Klein–Gordon levels of a spinless particle in a hollow Gaussian well, from both sides

In the continuum in three dimensions (ħ = c = 1, unit mass), (E − V)²ψ = (1 − ∇²)ψ with V = −0.3r²e^(−0.15r²). Bound the lowest positive E for ℓ = 0, ℓ = 1 and ℓ = 2. Errors are relative to the binding energy 1 − E.

Bounds are rounded outwards (lower ones down, upper ones up). Errors come from the printed numbers.

In each sector, and for any φ(r), completing a square gives 1 − ∇² ≥ M = 1 + φ′ + (2ℓ + 2)φ/r − φ². A solution needs (E − V)² ≥ M somewhere, and V ≤ 0, so E ≥ inf L with L = V + √M. From above, a trial energy E < 1 is at or above the level once ⟨(E − V)²⟩ ≥ 1 + ⟨p²⟩ in some state, so any reduced radial function u gives E ≤ ⟨V⟩ + √(1 + ⟨p²⟩ − ⟨V²⟩ + ⟨V⟩²). From a simple start, and with coefficients from convex optimization, each step adds the term that does best and can be rounded and proved in interval arithmetic, with near ties going to the shorter formula. A few of the others, picked by rank, are compared with it, using unrounded and uncertified optima. The tables give L at a few radii, the lower bound's error, and the time to round and prove it. Errors are measured from the middle of a validated node count's interval.

Take ℓ = 0.
1. With φ = 0.4, M = 0.8/r + 0.84 and L ≥ 0.333, tightest at r ≈ 2.7.
2. Adding r e^(−r) removes 64% of the error. That gain would be 58% as large with r/(1 + r²) and 16% with r/(10 + r). With φ = 0.88 − 2.7r e^(−r), M = 1.76/r + 0.2256 − 8.1e^(−r) + 7.452r e^(−r) − 7.29r²e^(−2r) and L ≥ 0.464, tightest at r ≈ 2.9.
3. Adding r/(1 + r²) removes 36% of the error. That gain would be 86% as large with r/√(4 + r²) and 17% with 1/(5 + r). With φ = 0.5 − 6r e^(−r) + 3.1r/(1 + r²), M = 1/r + 0.75 + 9.3/(1 + r²) − 3.1r/(1 + r²) − 18e^(−r) + 12r e^(−r) − 15.81r²/(1 + r²)² + 37.2r²e^(−r)/(1 + r²) − 36r²e^(−2r) and L ≥ 0.49, tightest at r ≈ 3.1.
4. Adding r e^(−0.5r) removes 66% of the error. That gain would be 88% as large with r/(4 + r²) and 50% with r/(0.01 + r²). With φ = 0.23 − 8.8r e^(−r) + 6.8r/(1 + r²) − 0.68r e^(−0.5r), φ′ + 2φ/r = 0.46/r + 8.8(r − 3)e^(−r) + 6.8(3 + r²)/(1 + r²)² + 0.34(r − 6)e^(−0.5r) and L ≥ 0.521, tightest at r ≈ 3.0.
A node count gives 0.5371 < E < 0.5372.
step | L(0.9) | L(1.9) | L(2.8) | L(3.7) | L(5) | error | time
1 | 1.100 | 0.493 | 0.335 | 0.501 | 0.824 | 44% | 20 ms
2 | 0.584 | 0.582 | 0.466 | 0.532 | 0.699 | 16% | 70 ms
3 | 0.540 | 0.594 | 0.500 | 0.511 | 0.605 | 10% | 0.1 s
4 | 0.679 | 0.540 | 0.523 | 0.536 | 0.558 | 3.5% | 0.2 s
u = r e^(−0.46r) has ⟨p²⟩ = 0.2116, ⟨V⟩ ≈ −0.4465 and ⟨V²⟩ ≈ 0.2594, so the root is about 1.0731 and E ≤ 0.627 (19%). u = r^(5/2) e^(−r) has ⟨p²⟩ = 1/4 = 0.25, ⟨V⟩ ≈ −0.5443 and ⟨V²⟩ ≈ 0.3346, so the root is about 1.1008 and E ≤ 0.557 (4.3%). The Schrödinger level, near 0.5583 with its rest mass, is too high by about 4.6%.

Take ℓ = 1.
1. With φ = 0.7, M = 2.8/r + 0.51 and L ≥ 0.5, tightest at r ≈ 2.9.
2. Adding r e^(−r) removes 40% of the error. That gain would be 78% as large with r/(100 + r²). With φ = 0.82 − 2r e^(−r), M = 3.28/r + 0.3276 − 10e^(−r) + 5.28r e^(−r) − 4r²e^(−2r) and L ≥ 0.568, tightest at r ≈ 2.8 and ∞.
3. Adding r/(0.5 + r) removes 82% of the error. That gain would be 99% as large with 1/(1 + r). With φ = 11 − 8.25r e^(−r) − 10.597r/(0.5 + r), M = 44/r − 120 − 52.985/(0.5 + r) + 233.134r/(0.5 + r) + 10.597r/(0.5 + r)² − 112.296409r²/(0.5 + r)² − 41.25e^(−r) + 189.75r e^(−r) − 174.8505r²e^(−r)/(0.5 + r) − 68.0625r²e^(−2r) and L ≥ 0.652, tightest at r ≈ 1.6, 3.2 and 7.0.
A node count gives 0.67091 < E < 0.67092.
step | L(1) | L(2.2) | L(3.1) | L(4) | L(6) | error | time
1 | 1.561 | 0.633 | 0.507 | 0.665 | 0.939 | 52% | 20 ms
2 | 0.895 | 0.624 | 0.581 | 0.718 | 0.914 | 31% | 70 ms
3 | 0.940 | 0.672 | 0.653 | 0.667 | 0.663 | 5.7% | 0.1 s
u = r² e^(−0.68r) has ⟨p²⟩ = 0.4624, ⟨V⟩ ≈ −0.4549 and ⟨V²⟩ ≈ 0.2671, so the root is about 1.1842 and E ≤ 0.730 (18%). u = r² e^(−0.107r²) has ⟨p²⟩ ≈ 0.53500, ⟨V⟩ ≈ −0.54606 and ⟨V²⟩ ≈ 0.33339, so the root is about 1.22466 and E ≤ 0.6786 (2.3%).

Take ℓ = 2.
1. With φ = 0.7, M = 4.2/r + 0.51 and L ≥ 0.682, tightest at r ≈ 3.0.
2. Adding r/(25 + r²) removes 44% of the error. That gain would be 91% as large with r e^(−0.2r). The constant drops out. With φ = 11r/(25 + r²), M = 1 + 77/(25 + r²) − 143r²/(25 + r²)² and L ≥ 0.753, tightest at r ≈ 3.3.
3. Adding r/(4 + r²) removes 36% of the error. That gain would be 67% as large with r e^(−0.5r). With φ = 14r/(25 + r²) − 1.8r/(4 + r²), M = 1 − 12.6/(4 + r²) + 98/(25 + r²) + 0.36r²/(4 + r²)² + 50.4r²/((25 + r²)(4 + r²)) − 224r²/(25 + r²)² and L ≥ 0.785, tightest at r ≈ 3.1 and 9.4.
A node count gives 0.84297 < E < 0.84298.
step | L(2) | L(2.6) | L(3.4) | L(4.4) | L(7) | error | time
1 | 0.957 | 0.722 | 0.709 | 0.892 | 1.044 | 103% | 20 ms
2 | 1.066 | 0.835 | 0.755 | 0.834 | 0.863 | 57% | 50 ms
3 | 0.963 | 0.824 | 0.793 | 0.874 | 0.838 | 37% | 80 ms
u = r³ e^(−0.86r) has ⟨p²⟩ = 0.7396, ⟨V⟩ ≈ −0.4175 and ⟨V²⟩ ≈ 0.2377, so the root is about 1.2947 and E ≤ 0.878 (22%). u = r³ e^(−2.69√(r² + 100)) has ⟨p²⟩ ≈ 0.86787, ⟨V⟩ ≈ −0.50385 and ⟨V²⟩ ≈ 0.29559, so the root is about 1.35135 and E ≤ 0.8475 (2.9%).

Without the node counts, the best bounds above put the steps from one of these levels to the next between 0.095 and 0.158, and between 0.106 and 0.196.